Temple–Kato bounds from the top down for a linear rotor in an axial field

(a) A linear rotor has H = L² + V with V = 2 cos θ + cos³θ, in units of its rotational constant. E₀ < E₁ < … are its levels with L_z = 2. Starting from a crude lower bound on E₂, enclose E₁ and then E₀.
(b) As in (a), with V = 4 cos θ + cos³θ.

Bounds are rounded outwards (lower ones down, upper ones up), and energy variances are rounded up. Gaps and percentages come from the rounded numbers as printed.

(a) Writing ψ = f(θ) sin²θ e^(2iϕ) turns H into −∇² + V on f, where ∇²f = f″ + 5f′ cot θ, with weight sin⁵θ, and V gains the constant 6. With c = cos θ ∈ [−1, 1] and the constant 6 included, V = c³ + 2c + 6.

Without V, level n is n(n + 5). Since
  V − 3 = c³ + 2c + 3 = (c + 1)[(c − 1/2)² + 11/4] ≥ 0
min–max gives E₂ ≥ 14 + 3 = 17.

Write η for a state's mean energy and σ² for its variance. For χ = 1/10 + c − 3c²/10, (H − 12)χ = −3c⁵/10 + c⁴ − c³/2 − 2c²/5 + c/5. Averaging over the normalized measure, ⟨cⁿ⁺²⟩/⟨cⁿ⟩ = (n + 1)/(n + 7) and odd moments vanish, so ⟨c²⟩ = 1/7, ⟨c⁴⟩ = 1/21, ⟨c⁶⟩ = 5/231, ⟨c⁸⟩ = 5/429 and ⟨c¹⁰⟩ = 1/143. Then
  ‖χ‖² = ⟨9c⁴/100 − 3c³/5 + 47c²/50 + c/5 + 1/100⟩ = 3/700 + 47/350 + 1/100 = 26/175
  (χ, (H − 12)χ) = ⟨9c⁷/100 − 3c⁶/5 + 28c⁵/25 − 7c⁴/25 − 51c³/100 + 4c²/25 + c/50⟩ = −1/77 − 1/75 + 4/175 = −4/1155
  ‖(H − 12)χ‖² = ⟨9c¹⁰/100 − 3c⁹/5 + 13c⁸/10 − 19c⁷/25 − 67c⁶/100 + 4c⁵/5 − c⁴/25 − 4c³/25 + c²/25⟩ = 9/14300 + 1/66 − 67/4620 − 1/525 + 1/175 = 382/75075
so η₁ = 12 + (−4/1155)/(26/175) = 5138/429 and σ₁² = (382/75075)/(26/175) − (10/429)² < 0.0338. As (H − E₁)(H − 17) ≥ 0, E₁ ≥ 5138/429 − 0.0338/(17 − 5138/429) > 11.96996.

Now E₁ ≥ 47/4 serves in Temple's inequality for the lowest level. For f = 1 − 5c/12 + c²/12, (H − 6)f = c⁵/12 − 5c⁴/12 + 7c³/6 + c²/3 − c/2 − 1/6. With the same moments,
  ‖f‖² = ⟨c⁴/144 − 5c³/72 + 49c²/144 − 5c/6 + 1⟩ = 1/3024 + 7/144 + 1 = 793/756
  (f, (H − 6)f) = ⟨c⁷/144 − 5c⁶/72 + 17c⁵/48 − 7c⁴/8 + 71c³/72 + 19c²/36 − 31c/72 − 1/6⟩ = −25/16632 − 1/24 + 19/252 − 1/6 = −559/4158
  ‖(H − 6)f‖² = ⟨c¹⁰/144 − 5c⁹/72 + 53c⁸/144 − 11c⁷/12 + c⁶ + 7c⁵/6 − 11c⁴/12 − 13c³/18 + 5c²/36 + c/6 + 1/36⟩ = 1/20592 + 265/61776 + 5/231 − 11/252 + 5/252 + 1/36 = 1619/54054
so η = 6 + (−559/4158)/(793/756) = 3940/671 and σ² = (1619/54054)/(793/756) − (86/671)² < 0.0122. Thus E₀ ≥ 3940/671 − 0.0122/(47/4 − 3940/671) > 5.86975.

Since E₀ ≤ 3940/671, also (H − 3940/671)(H − E₁) ≥ 0, and χ gives Kato's E₁ ≤ 5138/429 + 0.0338/(5138/429 − 3940/671) < 11.98223.

So 5.86975 ≤ E₀ ≤ 5.87184, a gap of 0.024% of the height above the bottom of the well (8.87). Numerically (uncertified) E₀ ≈ 5.870920. On the same scale the lower bound misses it by 0.013%, and the upper by 0.010%. The interval 11.96996 ≤ E₁ ≤ 11.98223, around the numerical 11.974645, is 0.20% of the numerical spacing.

(b) With c = cos θ ∈ [−1, 1] and the constant 6 included, V = c³ + 4c + 6.

Without V, level n is n(n + 5). Since
  V − 1 = c³ + 4c + 5 = (c + 1)[(c − 1/2)² + 19/4] ≥ 0
min–max gives E₂ ≥ 14 + 1 = 15.

For χ = 1/6 + c − c²/2, (H − 12)χ = −c⁵/2 + c⁴ − 11c³/6 + 2c/3. Averaging over the normalized measure, ⟨cⁿ⁺²⟩/⟨cⁿ⟩ = (n + 1)/(n + 7) and odd moments vanish, so ⟨c²⟩ = 1/7, ⟨c⁴⟩ = 1/21, ⟨c⁶⟩ = 5/231, ⟨c⁸⟩ = 5/429 and ⟨c¹⁰⟩ = 1/143. Then
  ‖χ‖² = ⟨c⁴/4 − c³ + 5c²/6 + c/3 + 1/36⟩ = 1/84 + 5/42 + 1/36 = 10/63
  (χ, (H − 12)χ) = ⟨c⁷/4 − c⁶ + 11c⁵/6 − 5c⁴/3 − 23c³/36 + 2c²/3 + c/9⟩ = −5/231 − 5/63 + 2/21 = −4/693
  ‖(H − 12)χ‖² = ⟨c¹⁰/4 − c⁹ + 17c⁸/6 − 11c⁷/3 + 97c⁶/36 + 4c⁵/3 − 22c⁴/9 + 4c²/9⟩ = 1/572 + 85/2574 + 485/8316 − 22/189 + 4/63 = 362/9009
so η₁ = 12 + (−4/693)/(10/63) = 658/55 and σ₁² = (362/9009)/(10/63) − (2/55)² < 0.252. As (H − E₁)(H − 15) ≥ 0, E₁ ≥ 658/55 − 0.252/(15 − 658/55) > 11.8806.

Now E₁ ≥ 35/3 serves in Temple's inequality for the lowest level. For f = 1 − 3c/4 + c²/4, (H − 6)f = c⁵/4 − 3c⁴/4 + 2c³ + c²/2 − c/2 − 1/2. With the same moments,
  ‖f‖² = ⟨c⁴/16 − 3c³/8 + 17c²/16 − 3c/2 + 1⟩ = 1/336 + 17/112 + 1 = 97/84
  (f, (H − 6)f) = ⟨c⁷/16 − 3c⁶/8 + 21c⁵/16 − 17c⁴/8 + 3c³/2 + 3c²/4 − c/8 − 1/2⟩ = −5/616 − 17/168 + 3/28 − 1/2 = −116/231
  ‖(H − 6)f‖² = ⟨c¹⁰/16 − 3c⁹/8 + 25c⁸/16 − 11c⁷/4 + 3c⁶ + 5c⁵/2 − c⁴ − 5c³/2 − c²/4 + c/2 + 1/4⟩ = 1/2288 + 125/6864 + 5/77 − 1/21 − 1/28 + 1/4 = 501/2002
so η = 6 + (−116/231)/(97/84) = 5938/1067 and σ² = (501/2002)/(97/84) − (464/1067)² < 0.0277. Thus E₀ ≥ 5938/1067 − 0.0277/(35/3 − 5938/1067) > 5.5605.

Since E₀ ≤ 5938/1067, also (H − 5938/1067)(H − E₁) ≥ 0, and χ gives Kato's E₁ ≤ 658/55 + 0.252/(658/55 − 5938/1067) < 12.0031.

So 5.5605 ≤ E₀ ≤ 5.5652, a gap of 0.044% of the height above the bottom of the well (10.6). Numerically (uncertified) E₀ ≈ 5.56376. On the same scale the lower bound misses it by 0.031%, and the upper by 0.014%. The interval 11.8806 ≤ E₁ ≤ 12.0031, around the numerical 11.94698, is 1.9% of the numerical spacing.